Energy bounds for the spin-½ Ising–XX chain with bonds from the substitution A → AB, B → ABBB

An infinite chain has spins Sₙ of length ½ (ħ = 1). A bond of type A adds SᶻₙSᶻₙ₊₁ to H, and one of type B adds 0.75 (SˣₙSˣₙ₊₁ + SʸₙSʸₙ₊₁). The letters are those of the infinite word that A → AB, B → ABBB generates. Bound the ground-state energy per site, e.

Bounds are rounded outwards (lower ones down, upper ones up). Gaps come from the printed bounds.

The word begins ABABBBABABBBABBBABBBABAB. The letter counts transform by [[1, 1], [1, 3]], with leading eigenvalue 2 + √2, so A and B have frequencies (2 − √2)/2 and √2/2. Counting longer words in the substituted ones gives theirs likewise. Share each term equally among the windows of three spins that hold it. H is the sum of the windows' operators, so e is at least the mean of their lowest levels.

bonds | frequency | operator | lowest level
AB | (2 − √2)/2 | 0.5 Sᶻ₁Sᶻ₂ + 0.375 (Sˣ₂Sˣ₃ + Sʸ₂Sʸ₃) | −√13/16 ≈ −0.2253
BA | (2 − √2)/2 | 0.375 (Sˣ₁Sˣ₂ + Sʸ₁Sʸ₂) + 0.5 Sᶻ₂Sᶻ₃ | −√13/16 ≈ −0.2253
BB | −1 + √2 | 0.375 (Sˣ₁Sˣ₂ + Sʸ₁Sʸ₂) + 0.375 (Sˣ₂Sˣ₃ + Sʸ₂Sʸ₃) | −3√2/16 ≈ −0.2652

So e ≥ −0.2419.

On four spins equal shares give −0.2504. Shares may depend on the word, if they still add up along the chain. These optimized and rounded ones do better:

bonds | frequency | operator | lowest level
ABA | (3 − 2√2)/2 | 0.5 Sᶻ₁Sᶻ₂ + 0.75 (Sˣ₂Sˣ₃ + Sʸ₂Sʸ₃) + 0.5 Sᶻ₃Sᶻ₄ | −√13/8 ≈ −0.45069
ABB | (−1 + √2)/2 | 0.5 Sᶻ₁Sᶻ₂ + 0.55 (Sˣ₂Sˣ₃ + Sʸ₂Sʸ₃) + 0.2 (Sˣ₃Sˣ₄ + Sʸ₃Sʸ₄) | −0.33628
BAB | (2 − √2)/2 | 0 | 0
BBA | (−1 + √2)/2 | 0.2 (Sˣ₁Sˣ₂ + Sʸ₁Sʸ₂) + 0.55 (Sˣ₂Sˣ₃ + Sʸ₂Sʸ₃) + 0.5 Sᶻ₃Sᶻ₄ | −0.33628
BBB | (−1 + √2)/2 | 0.2 (Sˣ₁Sˣ₂ + Sʸ₁Sʸ₂) + 0.35 (Sˣ₂Sˣ₃ + Sʸ₂Sʸ₃) + 0.2 (Sˣ₃Sˣ₄ + Sʸ₃Sʸ₄) | −√113/40 ≈ −0.26575

So e ≥ −0.2330.

On five spins equal shares give −0.2329. These optimized and rounded ones do better:

bonds | frequency | operator | lowest level
ABAB | (3 − 2√2)/2 | 0.2 Sᶻ₁Sᶻ₂ + 0.35 (Sˣ₂Sˣ₃ + Sʸ₂Sʸ₃) + 0.3 Sᶻ₃Sᶻ₄ + 0.05 (Sˣ₄Sˣ₅ + Sʸ₄Sʸ₅) | −0.2262
ABBB | (−1 + √2)/2 | 0.2 Sᶻ₁Sᶻ₂ + 0.35 (Sˣ₂Sˣ₃ + Sʸ₂Sʸ₃) + 0.25 (Sˣ₃Sˣ₄ + Sʸ₃Sʸ₄) + 0.05 (Sˣ₄Sˣ₅ + Sʸ₄Sʸ₅) | −0.2489
BABA | (3 − 2√2)/2 | 0.05 (Sˣ₁Sˣ₂ + Sʸ₁Sʸ₂) + 0.3 Sᶻ₂Sᶻ₃ + 0.3 (Sˣ₃Sˣ₄ + Sʸ₃Sʸ₄) + 0.2 Sᶻ₄Sᶻ₅ | −0.2053
BABB | (−1 + √2)/2 | 0.05 (Sˣ₁Sˣ₂ + Sʸ₁Sʸ₂) + 0.3 Sᶻ₂Sᶻ₃ + 0.3 (Sˣ₃Sˣ₄ + Sʸ₃Sʸ₄) + 0.15 (Sˣ₄Sˣ₅ + Sʸ₄Sʸ₅) | −0.2134
BBAB | (−1 + √2)/2 | 0.15 (Sˣ₁Sˣ₂ + Sʸ₁Sʸ₂) + 0.3 (Sˣ₂Sˣ₃ + Sʸ₂Sʸ₃) + 0.3 Sᶻ₃Sᶻ₄ + 0.05 (Sˣ₄Sˣ₅ + Sʸ₄Sʸ₅) | −0.2134
BBBA | (−1 + √2)/2 | 0.05 (Sˣ₁Sˣ₂ + Sʸ₁Sʸ₂) + 0.2 (Sˣ₂Sˣ₃ + Sʸ₂Sʸ₃) + 0.35 (Sˣ₃Sˣ₄ + Sʸ₃Sʸ₄) + 0.2 Sᶻ₄Sᶻ₅ | −0.2343

So e ≥ −0.2255.

From above, cut the chain into blocks in symmetrized ground states, so that cut bonds average to zero. For example, open blocks have ground energies −0.250 for A, −0.375 for B, −0.625 for ABA, −0.706 for ABB, −0.791 for BAB and −0.839 for BBB. Optimized cuts give e ≤ −0.187 for blocks of up to 2 spins, −0.205 for 4, −0.209 for 6, −0.2124 for 8, −0.2145 for 10, −0.2151 for 12 and −0.2160 for 14. With up to six, the main blocks are BBBAB (51% of the spins) and BBB (48%). After 5 substitutions A and B become blocks of 232 and 560 spins that tile the chain with the frequencies of A and B. On them, matrix-product states of bond dimension 16 have energies of at most −50.67 and −122.68, so the mean energy over the mean length gives e ≤ −0.2189.

In the optimized lower bounds below, each window may pass to the next any operator on their common spins, which can beat the shares printed above. A gap is the distance to −0.2189, as a fraction of |e| ≈ 0.2189.

spins | words | equal shares | gap | optimized | gap | time
3 | 3 | −0.2419 | 11% | −0.2419 | 11% | 0.07 s
4 | 5 | −0.2504 | 14% | −0.2324 | 6.2% | 0.2 s
5 | 6 | −0.2329 | 6.4% | −0.2232 | 2.0% | 0.3 s
6 | 7 | −0.236 | 7.8% | −0.2228 | 1.8% | 0.7 s
7 | 8 | −0.2289 | 4.6% | −0.2209 | 0.91% | 6 s

Hence −0.2209 ≤ e ≤ −0.2189. The lower bound comes from the optimized windows of seven spins in this table, by a separate certificate that is not printed.